The saturation field of a spin-½ Heisenberg strip with three sites, three squares and five pentagons per cell

Each cell n ∈ ℤ has spins aₙ, bₙ and cₙ of length ½ (ħ = 1), and

H = H₀ − h Sᶻ_total, with H₀ = Σₙ [0.5 (aₙ·bₙ + cₙ·aₙ₊₁ + cₙ·aₙ₊₂) + aₙ·cₙ + aₙ·bₙ₊₁ + bₙ·cₙ₊₁].

Bracket h_sat, the least h at which the polarized state is a ground state.

Upper bounds are rounded up.

The polarized state has ⟨H₀⟩ = 3 × 0.5 × 1/4 + 3 × 1/4 = 1.125 per cell. A magnon (one spin lowered by a step) of momentum k costs an eigenvalue of h + T, where the Hermitian matrix T has

T_aa = −1.75, T_bb = −1.25, T_cc = −1.5, T_ab = 0.25 + 0.5 e^(ik), T_ac = 0.5 + 0.25 e^(−ik) + 0.25 e^(−2ik), T_bc = 0.5 e^(ik).

With u = cos k, det(h + T) = h³ − 4.5h² − 0.5u²h − 0.625uh + 6h + u⁴ + 0.75u³ + 0.25u² + (13/32)u − 77/32. This is h(h² − 4.5h + 4.875) at k = 0 and h³ − 4.5h² + 6.125h − 2.3125 at k = π. Over all k, the largest root in h occurs at k ≈ 0.224π. Below it a magnon lowers the energy, so h_sat ≥ h₁ ≈ 2.787718.

For each spin let ν = ½ − Sᶻ and β = S⁺. Then, summing the quadratic form over sites, H = const + β†(h + T)β + V, with

V = Σₙ [0.5 [ν(aₙ)ν(bₙ) + ν(cₙ)ν(aₙ₊₁) + ν(cₙ)ν(aₙ₊₂)] + ν(aₙ)ν(cₙ) + ν(aₙ)ν(bₙ₊₁) + ν(bₙ)ν(cₙ₊₁)].

Every part is nonnegative at h₁, so h_sat = h₁ exactly.

For comparison, H is the sum of the translates of

K = (1/4) (a₂·b₂ + a₃·b₃ + c₁·a₂ + c₂·a₃) + (1/2) (a₂·c₂ + a₃·c₃ + c₁·a₃) + a₂·b₃ + b₂·c₃ − h[(1/2) (aᶻ₂ + aᶻ₃ + bᶻ₂ + bᶻ₃) + (1/3) (cᶻ₁ + cᶻ₂ + cᶻ₃)],

whose polarized state lies below all its states with 1, 2, 3 and 4 magnons beyond h ≈ 3.252, 3.023, 2.466 and 1.976 respectively (no larger number needs more than the highest of these), so h_sat ≤ 3.252. Adding to K the best terms that cancel between translates gives 2.78772.

With coupling g on aₙ·bₙ + cₙ·aₙ₊₁ + cₙ·aₙ₊₂:

g | h₁ | reached at | best upper bound on a₁…c₃
−0.5 | 1.7448 | k ≈ 0.537π | 1.7764
0.25 | 2.3043 | k ≈ 0.290π | 2.3043
0.75 | 3.3235 | k ≈ 0.183π | 3.3235
1 | 3.8850 | k ≈ 0.144π | 3.8850
1.5 | 5.0490 | k ≈ 0.017π | 5.0491
2 | (9 + 2√3)/2 ≈ 6.2321 | k = 0 | 6.2321